How low can the lattice energy of rigid-ion CsKO be, over all crystal structures?

Ions are modelled as classical hard spheres with central point charges: Cs⁺ of radius 1.7 Å, K⁺ of radius 1.4 Å and O²⁻ of radius 1.4 Å. Two ions that don't overlap have the energy Z_i Z_j/r, with r in Å, so the unit is e²/(4πε₀ Å), about 14.4 eV. The radii only define a model, which needn't reproduce a real compound. Bound E₀, the infimum of the Ewald energy per formula unit over all periodic arrangements with the composition CsKO, at any density and with any cell.

Bounds are rounded outwards (lower ones down, upper ones up), and the separate crystals' energies up. Gaps come from the printed bounds, as does the final percentage saved, which is rounded up.

Onsager spreads each charge over its ion's surface. By Newton's theorem no pair energy changes, and the total with the self-energies Z²/(2R) is a nonnegative field energy. So E₀ ≥ −(1/1.7 + 1/1.4 + 4/1.4)/2 ≈ −(0.5882 + 0.7143 + 2.8571)/2 ≥ −2.080. Shells of like sign may overlap, since that only lowers their repulsion. So the cations' shells can grow by δ if the anions' shrink by δ. The best δ solves 1/(1.7 + δ)² + 1/(1.4 + δ)² = 4/(1.4 − δ)², and δ = −0.31 gives E₀ ≥ −(1/1.39 + 1/1.09 + 4/1.71)/2 ≈ −(0.71942 + 0.91743 + 2.33918)/2 ≥ −1.989.

The contact distances are Cs–Cs 3.4, Cs–K 3.1, Cs–O 3.1, K–K 2.8, K–O 2.8, O–O 2.8, and the radius ratios are 1.21 and 1.00. Each structure type (or its antitype) below has its free parameters tuned within a range and is shrunk until ions touch. Only the nearest shells are listed.
type | O around Cs | O around K | touching, to 0.5% | volume (Å³) | E, at most
PbFCl (c/a = 1.87) | 5 at 3.11, 1 at 4.70 | 4 at 2.80, 8 at 5.03 | Cs–O, K–O | 68.1 | −1.7035
half-Heusler | 4 at 3.10, 12 at 5.94 | 4 at 3.10, 12 at 5.94 | Cs–O | 91.7 | −1.6254
The first is P4/nmm (origin choice 1) with a = 4.177 and c/a = 1.868, O at (0, 1/2, 0.239), K at (0, 0, 0), Cs at (0, 1/2, 0.637). Separate crystals, (1/2) Cs₂O (fluorite type, −1.6254 each) + (1/2) K₂O (fluorite type, −1.7995 each), give −1.7124, which is lower.
The PbFCl type lies 0.2855 above the better smearing bound. No shells overlap in it, so all of that is field energy.

More generally, replace each pair energy by a smooth h_ij(r) that is no larger beyond contact. If the matrix of Fourier transforms ĥ_ij(k) is positive semidefinite, the sum of h over all pairs and self-pairs is a sum of squares over k, so E₀ ≥ −[h_CsCs(0) + h_KK(0) + h_OO(0)]/2. A semidefinite program takes h_ij as a Gaussian-smoothed pair energy plus a polynomial in r² times a Gaussian, and interval arithmetic verifies it. Its dual is the relaxed optimum, a set of neighbour shells (uncertified, and counted only above 0.02 neighbours) that no crystal need have. Gaps are relative to the best lattice energy found.
method | O touching Cs | O touching K | h_CsCs(0), h_KK(0), h_OO(0) | lower bound | gap | seconds (per Gaussian width)
ionic radii | – | – | 0.588, 0.714, 2.857 | −2.080 | 21% | –
shifted radii | – | – | 0.71942, 0.91743, 2.33918 | −1.989 | 16% | –
degree 3 | 4.81 | 6.95 | 0.626, 0.781, 2.250 | −1.829 | 6.8% | 0.4
degree 7 | 4.69 | 6.35 | 0.6296, 0.8056, 2.1361 | −1.7857 | 4.3% | 0.5
degree 15 | 4.62 | 6.11 | 0.6279, 0.8032, 2.1314 | −1.7813 | 4.0% | 1.2
degree 23 | 4.62 | 6.1 | 0.6279, 0.8033, 2.1312 | −1.7812 | 4.0% | 2.3
So −1.7812 ≤ E₀ ≤ −1.7124.

nearest shells | relaxed optimum | PbFCl type
Cs around Cs | 1.29 at 3.72, 6.5 at 5.45 | 4 at 3.65, 4 at 4.18
K around Cs | 5.83 at 3.29, 9.38 at 5.06 | 4 at 3.52, 4 at 5.39
O around Cs | 4.62 at 3.10, 10.9 at 5.67 | 5 at 3.11, 1 at 4.70
K around K | 4.66 at 2.87, 11.5 at 4.69 | 4 at 2.95, 4 at 4.18
O around K | 6.1 at 2.80, 15.2 at 5.29 | 4 at 2.80, 8 at 5.03
O around O | 12.1 at 4.32, 6.65 at 6.14 | 4 at 4.18, 4 at 4.76
Without the hard cores between like charges, the gap grows by less than a hundredth of itself.

So forming CsKO from the separate crystals above can save at most 4.1% of their lattice energy.